Three strictly correlated electrons in a harmonic wire

On a continuous line, ρ is the density of oscillator levels of unit length, occupied by 1 in n = 0, 1 in n = 1 and 1 in n = 2. Pairs at distance d repel with w = exp(−d/2). V is the least mean repulsion of any plan, a joint distribution of the three positions with density ρ.

Bounds on the repulsion are rounded outwards (lower ones down, upper ones up), but the terms of a sum to the nearest. Gaps come from the printed numbers.

Let N(x) be the mean number to the left of x. For falling, convex w, Seidl's plan is optimal (Colombo, De Pascale and Di Marino): draw t uniformly from (0, 1), and put the electrons where N(x) = t, t + 1 and t + 2. It keeps the count in every interval as steady as whole numbers allow. Here the electrons' territories meet at x = −0.65 and 0.65.

To bound its energy, cut t into K equal slices. Since w is convex, a pair's mean repulsion in a slice is at least w at its mean distance (Jensen), and at most the chord of w there, drawn across all distances that the positions' ranges allow (w at the least, if they are unbounded). For K = 5, with the chords from unrounded positions:
t | ranges of the positions | mean positions | repulsion ≥ | ≤
0 to 0.2 | −∞ to −1.81, −0.65 to −0.37, 0.65 to 0.94 | −2.14, −0.51, 0.79 | 0.4426 + 0.2311 + 0.5220 ≥ 1.195 | 1.380
0.2 to 0.4 | −1.81 to −1.48, −0.37 to −0.12, 0.94 to 1.21 | −1.635, −0.242, 1.074 | 0.4983 + 0.2581 + 0.5179 ≥ 1.274 | 1.287
0.4 to 0.6 | −1.48 to −1.21, −0.12 to 0.12, 1.21 to 1.48 | −1.342, 0.000, 1.342 | 0.5112 + 0.2613 + 0.5112 ≥ 1.283 | 1.295
0.6 to 0.8 | −1.21 to −0.94, 0.12 to 0.37, 1.48 to 1.81 | −1.074, 0.242, 1.635 | 0.5179 + 0.2581 + 0.4983 ≥ 1.274 | 1.287
0.8 to 1 | −0.94 to −0.65, 0.37 to 0.65, 1.81 to ∞ | −0.79, 0.51, 2.14 | 0.5220 + 0.2311 + 0.4426 ≥ 1.195 | 1.380

Averaging over the slices, with the last upper bound standing for V in gap/V:
K | V ≥ | V ≤ | gap/V | time
1 | 1.24 | 2.53 | 103% | 0.02 s
2 | 1.24 | 1.63 | 31% | 0.02 s
5 | 1.2442 | 1.3258 | 6.5% | 0.03 s
20 | 1.2459 | 1.2559 | 0.80% | 0.1 s
100 | 1.24620 | 1.24738 | 0.095% | 0.6 s
500 | 1.246243 | 1.246410 | 0.013% | 3 s

The dual certificate is the Kantorovich potential u, whose slope at x is the leftward force from the other electrons when one is at x. With u(−∞) = 0, uncertified and from unrounded positions:
x | ρ | N(x) | the others | u′ | u
−2.5 | 0.087 | 0.022 | −0.6, 0.7 | 0.30 | 0.60
−2 | 0.35 | 0.121 | −0.5, 0.8 | 0.36 | 0.77
−1.5 | 0.69 | 0.385 | −0.1, 1.2 | 0.38 | 0.95
−1 | 0.73 | 0.755 | 0.3, 1.7 | 0.39 | 1.15
−0.5 | 0.71 | 1.104 | −2.1, 0.8 | 0.03 | 1.29
0 | 0.85 | 1.500 | −1.3, 1.3 | 0.00 | 1.29
0.5 | 0.71 | 1.896 | −0.8, 2.1 | −0.03 | 1.29
1 | 0.73 | 2.245 | −1.7, −0.3 | −0.39 | 1.15
1.5 | 0.69 | 2.615 | −1.2, 0.1 | −0.38 | 0.95
2 | 0.35 | 2.879 | −0.8, 0.5 | −0.36 | 0.77
2.5 | 0.087 | 2.978 | −0.7, 0.6 | −0.30 | 0.60